Four particles with a Gaussian well: the lowest level of each permutation symmetry

Four particles of equal mass move in the three-dimensional continuum at zero total momentum, with H = Σpᵢ²/2m + Σv(rᵢⱼ) over 6 pairs and v(r) = −8 exp(−r²). Units are ħ = m = 1. Functions of their positions are sorted by Young diagrams, from the symmetric [4] to the antisymmetric [1,1,1,1]. Bound the bottom E of the spectrum for each diagram. Which orderings follow?

Bounds and ranges are rounded outwards (lower ends down, upper ends up). Gaps come from the printed numbers.

Pairs. At zero total momentum H is the sum over pairs of ap² + v with a = 2/4 (Hall–Post), so an even pair is above that operator's lowest even level, and an odd pair above its lowest odd one (0 if there is none). These are at least −2.996 and −0.523. On average, even pairs outnumber odd ones by the diagram's content, Σ(column − row).
Stars. H is also half the sum, over each choice of a central particle, of the others moving independently around it in ap² + v with a = 1/3 (Lévy-Leblond). They must fill its levels as if each column of the diagram were one kind of fermion. Let Fₙ be the sum of the lowest n states; labels such as 1p count the levels within a partial wave. A column of length n then contributes [(4 − n)Fₙ + nFₙ₋₁]/2. The lowest states are at or above −3.757 (1s) and −1.453 (1p ×3).
diagram | content | even, odd pairs | pairs: E ≥
[4] | 6 | 6, 0 | −17.98
[3,1] | 2 | 4, 2 | −13.03
[2,2] | 0 | 3, 3 | −10.56
[2,1,1] | −2 | 2, 4 | −8.09
[1,1,1,1] | −6 | 0, 6 | −3.14
Stars beat pairs for none of these; for [1,1,1,1] they give 2 F₃ ≥ −13.33.

Upper bounds come from one determinant for each column, a product that has exactly that symmetry because the columns fill nested sets of oscillator orbitals, the lowest being exp(−r²/2s), filled in the order x, y, z, xx, xy, xz, yy, …. With Q quanta, their internal kinetic energy is (Q + 4.5)/2s, and their potential energy is a sum of Talmi integrals Iₖ, the means of v in the densities r²ᵏ exp(−r²/2s). As v is concave in r², any tangent α + λr² lies above it, and that solvable problem bounds E from the same side (envelope theory). The gap to the best lower bound is relative to the size of the lower bound.
diagram | Q | ⟨V⟩ | s | E ≤ | envelope: E ≤ | gap
[4] | 0 | 6I₀ | 0.185 | −17.77 | −15.63 | 1.2%
[3,1] | 1 | 4I₀ + 2I₁ | 0.207 | −12.47 | −9.55 | 4.3%
[2,2] | 2 | (11/4)I₀ + (5/2)I₁ + (3/4)I₂ | 0.236 | −7.70 | −3.96 | 27%
[2,1,1] | 2 | 2I₀ + 4I₁ | 0.231 | −7.36 | −3.96 | 9.0%
[1,1,1,1] | 3 | 6I₁ | 0.26 | −2.42 | – | 23%

What follows. The bounds order 9 of the 10 pairs of diagrams, through chains of these steps: [4] is below [3,1]; [3,1] is below [2,2] and [2,1,1]; [2,2] and [2,1,1] are below [1,1,1,1]. The step from [4] to [3,1] costs between 4.74 and 5.51.